The hyperfine ground state of an organic radical with 19 nuclei

A spin 1/2, S₁, has H = Σ A S₁·I (model values, MHz) with 4 × ¹H (I = 1/2, A = 12), 2 × ¹⁹F (I = 1/2, A = 8), 3 × ²H (I = 1, A = 6), 9 × ¹H (I = 1/2, A = −2) and 1 × ³¹P (I = 1/2, A = −40). Bound the lowest energy E₀.

Bounds are rounded outwards (lower ones down, upper ones up), term by term in the sums for δ. Errors come from the printed bounds.

E₀ is at least the sum of the minima of H's parts, and for spins a ≤ b a dot product lies between −a(b+1) and ab. Nucleus by nucleus, E₀ ≥ −4×12×(1/2)×(1/2 + 1) − 2×8×(1/2)×(1/2 + 1) − 3×6×(1/2)×(1 + 1) − 9×2×(1/2)×(1/2) − 40×(1/2)×(1/2) = −80.5.

Call the groups' total spins S₂ to S₆. A star of bonds has no sign problem, so by Perron–Frobenius the ground state has each at its largest size, K = 4×1/2 = 2 for S₂, 2×1/2 = 1 for S₃, 3×1 = 3 for S₄, 9×1/2 = 9/2 for S₅ and 1/2 for S₆. Lieb–Mattis gives its total spin, S = |2 + 1 + 3 − 9/2 − 1/2 − 1/2| = 1/2. The collinear state gives E₀ ≤ −(1/2)×(12×2 + 8×1 + 6×3 + 2×9/2 + 40×1/2) = −39.5, and group by group E₀ ≥ −12×(1/2)×(2 + 1) − 8×(1/2)×(1 + 1) − 6×(1/2)×(3 + 1) − 2×(1/2)×(9/2) − 40×(1/2)×(1/2) = −52.5.

Slice the couplings into nested layers, each with one coupling to a sum of spins S(…):
  4 S₁·S₂ ≥ −4×(1/2)×(2 + 1) = −6
  2 S₁·S(2,3) ≥ −2×(1/2)×(3 + 1) = −4
  6 S₁·S(2,3,4) ≥ −6×(1/2)×(6 + 1) = −21
  −2 S₁·S₅ ≥ −2×(1/2)×(9/2) = −4.5
  −40 S₁·S₆ ≥ −40×(1/2)×(1/2) = −10
So E₀ ≥ −45.5.

The negative couplings give at least −14.5, and the positive ones can be treated better. For spin 1/2 and A > 0 the ground state has every group up and the central spin down, mixed with single flip-flops. Its energy is −ΣAK/2 − δ, where the secular equation reads δ = Σ A²K/(2ΣAK + 2δ − A). Here 2ΣAK = 100 and A²K = 12²×2 = 288, 8²×1 = 64, 6²×3 = 108. The right side falls with δ, so upper and lower bounds alternate, starting from half the largest A:
  δ ≤ 6 gives δ ≥ 288/100 + 64/104 + 108/106 ≥ 2.88 + 0.615 + 1.018 = 4.513
  δ ≥ 4.513 gives δ ≤ 288/97.026 + 64/101.026 + 108/103.026 ≤ 2.969 + 0.634 + 1.049 = 4.652
  δ ≤ 4.652 gives δ ≥ 288/97.304 + 64/101.304 + 108/103.304 ≥ 2.9597 + 0.6317 + 1.0454 = 4.6368
  δ ≥ 4.6368 gives δ ≤ 288/97.2736 + 64/101.2736 + 108/103.2736 ≤ 2.9608 + 0.632 + 1.0458 = 4.6386
So E₀ ≥ −14.5 − (100/4 + 4.6386) = −44.1386.

From above, couple spins of sizes a and b to c (a ⊗ b → c), step by step. In a coupled state Sᵢ acts as gᵢS(X) (projection theorem), with g = 1 at first. Joining X to Y adds the energy G times the product S(X)·S(Y), where G = Σ A gᵢgⱼ over the bonds between them:
  Align S(1,5,6) to 11/2: g = 1/11 for spin 1/2 and 9/11 for spin 9/2, inner bonds −2×2.25 − 40×0.25 = −14.5.
  Align S(2,3,4) to 6: g = 1/6 for spin 1, 1/3 for spin 2 and 1/2 for spin 3.
  S(1,5,6) with S(2,3,4), 11/2 ⊗ 6 → 1/2: product (0.75 − 35.75 − 42)/2 = −38.5, G = 12×(1/11)×(1/3) + 8×(1/11)×(1/6) + 6×(1/11)×(1/2) = 25/33, energy −175/6.
So E₀ ≤ −14.5 − 175/6 = −131/3, with S = 1/2.

Diagonalizing 395 states certifies −44.027 ≤ E₀ ≤ −44.026 MHz. Measured from the upper end, and relative to the 4.526 that it gains below the collinear state, the errors are 806% for nuclei, 187% for groups, 33% for layers, 2.5% for δ and 7.9% for the coupled state. At total Sᶻ = 1/2, ⟨Sᶻ⟩ ≈ −0.163 for S₁, 0.743 for S₂, 0.387 for S₃, 1.197 for S₄, −1.499 for S₅ and −0.164 for S₆, which add up to it apart from rounding.